Spectral gap of a quantum graph with 13 vertices and 17 wires

The wires are DF, FG, GH, GI, HI, HJ, IK of length 1; AK of length 2; BK, CF, DL of length 3; AB, AC, BE, CD, CE, EM of length 4. The Hamiltonian is −d²/dx², with ψ continuous and outgoing slopes that add up to zero at each vertex, so λ₁ = 0. Bound the gap λ₂. Then enclose the next levels.

Bounds are rounded outwards (lower ones down, upper ones up). Percentages and ratios come from the printed bounds.

Cutting DL, EM or HJ disconnects the graph, so rearrangement compares it only with an interval of the same length 42 (Nicaise): λ₂ ≥ π²/1764 ≥ 0.00559.

From above, take ψ linear on each wire, with A = −1, B = 2, C = −1, D = −5, E = 7, F = −4, G = −4, H = −4, I = −3, J = −4, K = −2, L = −6, M = 12.

wire | ℓ | ∫ψ′² | ∫ψ | ∫ψ²
AB | 4 | 9/4 | 2 | 4
AC | 4 | 0 | −4 | 4
AK | 2 | 1/2 | −3 | 14/3
BE | 4 | 25/4 | 18 | 268/3
BK | 3 | 16/3 | 0 | 4
CD | 4 | 4 | −12 | 124/3
CE | 4 | 16 | 12 | 172/3
CF | 3 | 3 | −15/2 | 21
DF | 1 | 1 | −9/2 | 61/3
DL | 3 | 1/3 | −33/2 | 91
EM | 4 | 25/4 | 38 | 1108/3
FG | 1 | 0 | −4 | 16
GH | 1 | 0 | −4 | 16
GI | 1 | 1 | −7/2 | 37/3
HI | 1 | 1 | −7/2 | 37/3
HJ | 1 | 0 | −4 | 16
IK | 1 | 1 | −5/2 | 19/3
all | 42 | 575/12 | 1 | 2356/3

With its mean removed, λ₂ ≤ (575/12)/(2356/3 − 1²/42) = 4025/65966 ≤ 0.06102.

On all such functions, ∫ψ′² − 0.057∫ψ² has the diagonal (0.81, 0.6243, 0.7983, 1.431, 0.522, 2.238, 2.943, 2.943, 2.943, 0.981, 1.719, 0.2763, 0.174) and the off-diagonals −1.0095 for ℓ = 1, −0.519 for ℓ = 2, −0.3618 for ℓ = 3 and −0.288 for ℓ = 4. Of its pivots 0.810, 0.522, 0.676, 1.31, 0.171, 0.430, 0.571, 1.16, −5.59, 1.16, 7.35, 0.153, 0.014, one is negative, so these functions' gap exceeds 0.057. The rest of a general ψ vanishes at the vertices, adds its energy without a cross term, and costs at least π²/16. By Cauchy–Schwarz, 1/λ₂ ≤ 1/0.057 + 16/π², so λ₂ ≥ 0.05217. Dividing the wires into equal elements, the same two arguments give:

length | nodes | lower | upper | width/upper | time
1 | 38 | 0.05601 | 0.05634 | 0.59% | 4 ms
1/2 | 80 | 0.056057 | 0.056138 | 0.14% | 9 ms
1/4 | 164 | 0.056068 | 0.056089 | 0.037% | 30 ms
1/8 | 332 | 0.0560711 | 0.0560762 | 0.0091% | 0.1 s

On a wire of length ℓ, a solution of energy k² is fixed by its end values, which allows an exact count. The number of levels below k² is Σ⌊kℓ/π⌋ plus the number of negative Gaussian pivots of the vertex matrix with diagonal Σ cot kℓ and off-diagonals −1/sin kℓ.

Here every kℓ is below π, so only the pivots count.

k | pivots, A to M | count
0.23679 | 3.39, 2.15, 2.78, 5.48, 0.578, 0.681, −14.2, 13.7, 13.1, 2.75, 21.2, 0.612, 6.7×10⁻⁵ | 1
0.2368 | 3.39, 2.15, 2.78, 5.48, 0.578, 0.679, −14.3, 13.7, 13.0, 2.75, 21.2, 0.611, −5.6×10⁻⁵ | 2

The count alone gives 0.0560695 ≤ λ₂ ≤ 0.0560743, and its lower bound is 10 times the first one. The elements' best lower bound is sharper, so in all 0.0560711 ≤ λ₂ ≤ 0.0560743.

The same count encloses the next levels, here beside Friedlander's lower bound (nπ/84)² and the levels ((n − 1)π/42)² of an interval, which are no bound in general.

n | Friedlander | interval | lower | upper
3 | 0.0125 | 0.0224 | 0.09158 | 0.09160
4 | 0.0223 | 0.0504 | 0.1813 | 0.1814
5 | 0.0349 | 0.0895 | 0.2083 | 0.2085
6 | 0.0503 | 0.140 | 0.2657 | 0.2658
7 | 0.0685 | 0.201 | 0.4158 | 0.4159
8 | 0.0895 | 0.274 | 0.5903 | 0.5904
9 | 0.113 | 0.358 | 0.6168 | 0.6169
10 | 0.139 | 0.453 | 0.6288 | 0.6289
11 | 0.169 | 0.560 | 0.7590 | 0.7591
12 | 0.201 | 0.677 | 1.020 | 1.021